Density-matrix conditions for a 12-site piece of the triangular lattice in the attractive Hubbard model

The sites, with one orbital each, lie on a triangular grid:

       1
     2   3   4   5
   6       7       8
 9  10      11  12

The 15 nearest-neighbour bonds are 1–2–3–4–5, 9–10, 11–12, 1–3, 2–6, 3–7, 4–7, 5–8, 6–9, 6–10, 7–11 and 8–12. The Hamiltonian is H = −t Σ hᵢⱼ + U Σ nᵢ↑nᵢ↓, where hᵢⱼ = Σσ (c†ᵢσ cⱼσ + h.c.) hops along a bond. Here t = −1 and U = −4, so energies are in units of |t|.

We bound E₀, the lowest energy of this finite lattice model with 12 electrons and any spin, by minimizing ⟨H⟩ under conditions that every two-electron density matrix obeys. The dual solutions are verified in interval arithmetic.

Bounds are rounded outwards (lower ones down, upper ones up, after a tiny safety margin that can shift even round values). Gaps, gains and their percentages come from the printed numbers.

The one-electron levels are −2, −1.875, −1.545, −1 (twice), −0.762, −0.449, 1 (twice), 1.664, 2.159 and 2.808, so 12 free electrons close a shell below a gap of 0.313. The best determinant found gives E₀ ≤ −30.102 and a Lanczos vector of spin 0 over 853,776 determinants gives E₀ ≤ −32.010, a correlation energy of 1.908.

Averaged over spin rotations and the four permutations of the sites that preserve H, the one- and two-electron density matrices have 2169 distinct entries, which fix ⟨H⟩ and are tied by ⟨Σnᵢ⟩ = 12 and ⟨c†c(Σnᵢ − 12)⟩ = 0. Condition D asks for ⟨A†A⟩ ≥ 0 for every combination A of products cc, which gives blocks of 78 singlet and 66 triplet pairs. Alone, it lets all 66 electron pairs take the ground state of two electrons with the one-body terms divided by 11. That energy is at least −4.0240 for a singlet and −0.3523 for a triplet, so E₀ ≥ 66×(−4.0240) = −265.5840. This puts 5.54 electrons in one orbital.

Q does the same for c†c†, and G for c†c less a constant, with 144 charge and 144 spin operators. T1 and T2 ask for ⟨A†A + AA†⟩ ≥ 0 with A made of ccc or of c†cc, in which three-electron terms cancel. Here their terms lie on at most two sites or on one of the 19 connected triples. Symmetry splits the blocks further.

conditions | largest block | seconds | E₀ ≥ | gap/correlation energy
DQ | 43 | 3.0 | −264.001 | 12159%
DG | 74 | 8.4 | −32.652 | 34%
DQG | 74 | 9.7 | −32.599 | 31%
DQG + T1 | 88 | 8.2 | −32.543 | 28%
DQG + T2 terms within a bond | 74 | 8.1 | −32.597 | 31%
DQG + T2 terms on any two sites | 206 | 12 | −32.404 | 21%
DQG + T1 + T2 | 272 | 18 | −32.260 | 13%

The optima found violate the missing conditions by these lowest eigenvalues, for A with a unit vector of coefficients over distinct products of spin orbitals.

optimum | Q (singlet, triplet) | G (charge, spin) | T1 (spin ½, 3/2) | T2 (spin ½, 3/2)
D | −2.8, −2.7 | −16, −28 | −3.6, −3.5 | −28, −28
DQ | imposed | −0.44, −5.0 | −0.50, −0.50 | −5.0, −5.0
DG | −0.13, −0.026 | imposed | −0.068, −0.025 | −0.070, −0.029
DQG | imposed | imposed | −0.042, −0.034 | −0.041, −0.024
DQG + T1 | imposed | imposed | imposed | −0.035, −0.023

A most violated T2 operator at the DQG optimum has 1%, 76% and 23% of its weight on one, two and three sites. Of the 0.339 that T1 and T2 gain together, T1 alone brings 17% and T2 within bonds 1%. Taking one block out of DQG lowers its unrounded bound by 231.402 for G's spin block, 0.181 for D's singlets, 0.120 for G's charge block, 0.042 for Q's singlets and 0.007 for D's triplets, and by under 0.001 for Q's triplets. Some of the uncertified optimal moments compare with the symmetry-averaged trial state's as follows.

moment | DQ | DQG | all five | trial state
⟨n₁⟩ | 1.000 | 0.953 | 0.992 | 0.942
⟨n₂⟩ | 1.000 | 0.926 | 0.915 | 0.873
⟨n₃⟩ | 1.000 | 1.185 | 1.188 | 1.214
⟨n₄⟩ | 1.000 | 1.075 | 1.075 | 1.095
⟨n₅⟩ | 1.000 | 0.800 | 0.776 | 0.766
⟨n₁↑n₁↓⟩ | 5.500 | 0.397 | 0.411 | 0.382
⟨n₂↑n₂↓⟩ | 5.500 | 0.360 | 0.346 | 0.323
⟨n₃↑n₃↓⟩ | 5.500 | 0.479 | 0.464 | 0.471
⟨n₄↑n₄↓⟩ | 5.500 | 0.427 | 0.416 | 0.418
⟨n₅↑n₅↓⟩ | 5.500 | 0.313 | 0.294 | 0.286
⟨h₁₂⟩ | 0.000 | −0.830 | −0.845 | −0.814
⟨h₁₃⟩ | 0.000 | −0.863 | −0.863 | −0.878
⟨h₂₃⟩ | 0.000 | −0.679 | −0.697 | −0.655
⟨h₂₆⟩ | 0.000 | −0.947 | −0.913 | −0.905
⟨h₃₄⟩ | 0.000 | −0.789 | −0.795 | −0.783
⟨S₁·S₂⟩ | 0.000 | −0.048 | −0.053 | −0.056
⟨S₁·S₃⟩ | 0.000 | −0.044 | −0.049 | −0.055
⟨S₂·S₃⟩ | 0.000 | −0.030 | −0.037 | −0.037
⟨S₂·S₆⟩ | 0.000 | −0.048 | −0.054 | −0.057
natural occupation 5 | 1.000 | 1.661 | 1.621 | 1.666
natural occupation 6 | 1.000 | 1.328 | 1.352 | 1.326
natural occupation 7 | 1.000 | 0.948 | 0.990 | 0.958
natural occupation 8 | 1.000 | 0.241 | 0.252 | 0.248

As U varies, the first three rungs give these lower bounds.

U | best determinant | trial spin | E₀ ≤ | DQ | DG | DQG | last gap/correlation energy
−4 | −30.102 | 0 | −32.010 | −264.001 | −32.652 | −32.599 | 31%
1 | −13.329 | 0 | −13.544 | −14.296 | −13.616 | −13.599 | 26%
2 | −10.350 | 0 | −11.152 | −13.025 | −11.452 | −11.380 | 28%
4 | −5.881 | 0 | −7.616 | −11.369 | −8.467 | −8.339 | 42%
8 | −2.988 | 0 | −4.250 | −9.411 | −5.373 | −5.205 | 76%
16 | −1.498 | 0 | −2.193 | −7.274 | −2.988 | −2.883 | 99%